LiH³⁺ at a bond length of 5, 5dσ state: a lower bound for an excited state, by cutting at its nodes

An electron moves around two fixed nuclei on the z axis: A, of charge 3, at z = −2.5, and B, of charge 1, at z = 2.5. Its distances are a from A and b from B. In atomic units, without the constant Coulomb energy between A and B,
  H = −∇²/2 + V, with V = −3/a − 1/b.
Use the prolate spheroidal coordinates λ = (a + b)/5 and μ = (a − b)/5, and let p = λ² − μ², so that λ ≥ 1, −1 ≤ μ ≤ 1 and V = 4μ/(5p) − 8λ/(5p). The eigenfunctions with angular momentum 0 about the axis can be taken to be a function of λ times a function of μ. E is the energy of the one with two nodes in λ and two nodes in μ, named here by its united-atom limit. Numerically, E ≈ −0.325295 (computed). The task is to prove E ≥ −0.326 without a basis set.

On functions of λ and μ, 12.5p(H + 0.326) acts as the sum of
  L = −(λ² − 1)∂²/∂λ² − 2λ∂/∂λ + 4.075λ² − 20λ and
  M = −(1 − μ²)∂²/∂μ² + 2μ∂/∂μ + 10μ − 4.075μ².
Let F be L's eigenvalue with two nodes, and G be M's with two nodes. If −0.326 is replaced by a higher energy, F + G falls, because p > 0, and it vanishes at E. So the claim is that F + G ≥ 0. Numerically F ≈ −6.0209 and G ≈ 6.0700, so the two lower bounds can afford to lose 0.0491 between them.

To bound an eigenvalue with n nodes, cut the range at any n points. Vanishing there is n conditions, so by the min–max principle the eigenvalue is at least the lowest of the pieces' own lowest eigenvalues, for functions that vanish at the cuts. Nothing is lost if the cuts are at the true nodes. By Barta's inequality, a piece's lowest eigenvalue is at least the infimum of w = Lφ/φ, or Mφ/φ, for any smooth φ that is positive inside it. Take φ to be exp(−S) times a factor that vanishes at the cuts, with separate coefficients in S on each piece. Each round works on one variable, and first tries moving its cuts, if any are free to move. If there are none, or that wins back too little of the loss, it adds a term instead. The terms to try are drawn at random from a short list, with some constants sized from the computed mean of λ on its outermost piece. They are judged by the total over the pieces, since moving the cuts can share out a gain. Optimized values are only computed. The losses come from the printed numbers, as does the final percentage, which is rounded up.

A hydrogen-like 5d orbital with this energy has its radial nodes at r ≈ 2.70 and 5.97. At that distance from the axis in the midplane, λ = √(1 + 0.16r²), so first cut at λ = 1.5 and 2.6.
On 1 ≤ λ ≤ 1.5, with φ = (1.5 − λ) exp(−αλ),
  w = −α²(λ² − 1) + (2α − 20)λ + 4.075λ² − 2α(λ² − 1)/(1.5 − λ) + 2λ/(1.5 − λ).
The best choice is α ≈ 0.759, for which inf w ≈ −10.9.
On 1.5 ≤ λ ≤ 2.6, with φ = (2.6 − λ)(λ − 1.5) exp(−αλ),
  w = −α²(λ² − 1) + (2α − 20)λ + 4.075λ² − (2 + 8.2λ − 6λ²)/((2.6 − λ)(λ − 1.5)) + 2α(4.1 − 2λ)(λ² − 1)/((2.6 − λ)(λ − 1.5)).
The best choice is α ≈ 1.05, for which inf w ≈ −2.0.
On λ ≥ 2.6, with φ = (λ − 2.6) exp(−αλ),
  w = −α²(λ² − 1) + (2α − 20)λ + 4.075λ² + 2α(λ² − 1)/(λ − 2.6) − 2λ/(λ − 2.6).
The best choice is α ≈ 1.13, for which inf w ≈ −6.8.

First cut μ at the nodes of the united atom's spherical harmonic, μ = −0.58 and 0.58. With only μ in S, some piece has no bound (computed), so include μ² too.
On −1 ≤ μ ≤ −0.58, with φ = (−0.58 − μ) exp(−αμ − βμ²),
  w = 2β(1 − μ²) + (10 − 2α)μ − (4β + 4.075)μ² − 2α(1 − μ²)/(−0.58 − μ) − 2μ/(−0.58 − μ) − 4βμ(1 − μ²)/(−0.58 − μ) − (1 − μ²)(α + 2βμ)².
The best choice is α ≈ 0.060 and β ≈ −0.701, for which inf w ≈ −6.5.
On −0.58 ≤ μ ≤ 0.58, with φ = (0.58 + μ)(0.58 − μ) exp(−αμ − βμ²),
  w = 2β(1 − μ²) + (10 − 2α)μ − (4β + 4.075)μ² − (6μ² − 2)/((0.58 + μ)(0.58 − μ)) − 4αμ(1 − μ²)/((0.58 + μ)(0.58 − μ)) − 8βμ²(1 − μ²)/((0.58 + μ)(0.58 − μ)) − (1 − μ²)(α + 2βμ)².
The best choice is α ≈ 0.471 and β ≈ −0.417, for which inf w ≈ 4.5.
On 0.58 ≤ μ ≤ 1, with φ = (μ − 0.58) exp(−αμ − βμ²),
  w = 2β(1 − μ²) + (10 − 2α)μ − (4β + 4.075)μ² + 2α(1 − μ²)/(μ − 0.58) + 2μ/(μ − 0.58) + 4βμ(1 − μ²)/(μ − 0.58) − (1 − μ²)(α + 2βμ)².
The best choice is α ≈ −1.07 and β ≈ 0.284, for which inf w ≈ 11.7.

Round 1. The bounds lose 4.9 on F and 13 on G, so work on G. The lowest piece is −1 ≤ μ ≤ −0.58. A piece's level rises as it shrinks, so adjust the cuts numerically, towards equal bounds. Rounded, the new cuts are at μ = −0.8573 and −0.1786, and inf w on the pieces is 5.921, 5.925 and 5.924.

Round 2. The bounds lose 4.9 on F and 0.15 on G, so work on F. The lowest piece is 1 ≤ λ ≤ 1.5. A piece's level rises as it shrinks, so adjust the cuts numerically, towards equal bounds. Rounded, the new cuts are at λ = 1.34 and 2.55, and inf w on the pieces is −7.68, −7.47 and −7.55.

Round 3. The bounds lose 1.7 on F and 0.15 on G, so work on F. An attempt to move the cuts gains little. The piece whose bound is furthest below its own computed level is λ ≥ 2.55, where the best S is about 1.14λ, for which w is 132.6, 5.0, −7.1, 1.5 and 66.4 at λ = 2.6, 2.9, 3.5, 5.1 and 8.2. Try another term in S:
  term | inf w on each piece
  1/λ | −7.48, −6.73, −3.76
  ln(5 + λ) | −7.45, −6.82, −6.26
  ln(λ) | −7.47, −6.65, −4.49
  1/(1 + λ) | −7.46, −6.65, −3.82
  λ² | −7.45, −6.88, −7.55
On the unbounded piece, λ² or λ³ would send w to −∞, so neither is ever used there, and the last entry in such a row is just the old bound.
Keep 1/(1 + λ), which has the highest total, so that S = αλ + β/(1 + λ).

Round 4. The bounds lose 1.4 on F and 0.15 on G, so work on F. The lowest piece is 1 ≤ λ ≤ 1.34. A piece's level rises as it shrinks, so adjust the cuts numerically, towards equal bounds. Rounded, the new cuts are at λ = 1.2958 and 2.4219, and inf w on the pieces is −6.088, −6.085 and −6.086.

Round 5. The bounds lose 0.067 on F and 0.15 on G, so work on G. An attempt to move the cuts gains little. The piece whose bound is furthest below its own computed level is −0.1786 ≤ μ ≤ 1, where the best S is about 0.789μ + 0.03μ², for which w is 15.75, 6.60, 5.94, 6.08 and 6.02 at μ = −0.1, 0.1, 0.4, 0.7 and 0.9. Try another term in S:
  term | inf w on each piece
  1/(2 + μ) | 5.929, 5.939, 6.102
  ln(2 + μ) | 5.929, 5.940, 6.100
  μ⁶ | 5.929, 5.935, 6.013
  μ⁴ | 5.929, 5.941, 6.050
Keep 1/(2 + μ), which has the highest total, so that S = αμ + βμ² + γ/(2 + μ).

Round 6. The bounds lose 0.067 on F and 0.14 on G, so work on G. The lowest piece is −1 ≤ μ ≤ −0.8573. A piece's level rises as it shrinks, so adjust the cuts numerically, towards equal bounds. Rounded, the new cuts are at μ = −0.8583 and −0.186, and inf w on the pieces is 6.0678, 6.0647 and 6.0650.

Round 7. The bounds lose 0.067 on F and 0.0053 on G, so work on F. An attempt to move the cuts gains little. The piece whose bound is furthest below its own computed level is λ ≥ 2.4219, where the best S is about 1.79552λ + 14.03/(1 + λ), for which w is 3.332, −5.584, −6.072, −6.085 and −2.850 at λ = 2.5, 2.8, 3.4, 5 and 8. Try another term in S:
  term | inf w on each piece
  1/λ | −6.074, −6.036, −6.021
  ln(λ) | −6.074, −6.045, −6.051
  ln(5 + λ) | −6.073, −6.032, −6.049
Keep 1/λ, which has the highest total, so that S = αλ + β/(1 + λ) + γ/λ.

Round 8. The bounds lose 0.053 on F and 0.0053 on G, so work on F. The lowest piece is 1 ≤ λ ≤ 1.2958. A piece's level rises as it shrinks, so adjust the cuts numerically, towards equal bounds. Rounded, the new cuts are at λ = 1.295 and 2.4205, and inf w on the pieces is −6.0457, −6.0442 and −6.0458.

The bounds are now about −6.0458 and 6.0647, whose sum is safely positive. So it is enough to prove F ≥ −6.055 and G ≥ 6.055. On each piece, try subsets of the terms, and keep the fewest that leave room for rounding. Round their coefficients one at a time, optimizing the rest again. With these rounded coefficients, each piece's inequality is one for a polynomial on an interval, and is proved by Bernstein subdivision:
  1 ≤ λ ≤ 1.295: φ = (1.295 − λ) exp(−S) with S = 3.6λ + 11.8/(1 + λ) − 0.9/λ gives w ≥ −6.055
  1.295 ≤ λ ≤ 2.4205: φ = (2.4205 − λ)(λ − 1.295) exp(−S) with S = 1.743λ + 5/(1 + λ) − 0.4/λ gives w ≥ −6.055
  λ ≥ 2.4205: φ = (λ − 2.4205) exp(−S) with S = 1.738λ + 8/(1 + λ) + 3/λ gives w ≥ −6.055
  −1 ≤ μ ≤ −0.8583: φ = (−0.8583 − μ) exp(−S) with S = 4.53μ + 0.76μ² gives w ≥ 6.055
  −0.8583 ≤ μ ≤ −0.186: φ = (0.8583 + μ)(−0.186 − μ) exp(−S) with S = 1.6666μ − 0.093μ² + 0.07/(2 + μ) gives w ≥ 6.055
  −0.186 ≤ μ ≤ 1: φ = (0.186 + μ) exp(−S) with S = 2.24μ − 0.344μ² + 7/(2 + μ) gives w ≥ 6.055
Hence F + G ≥ 0, and E ≥ −0.326, which is within 0.22% of the computed E.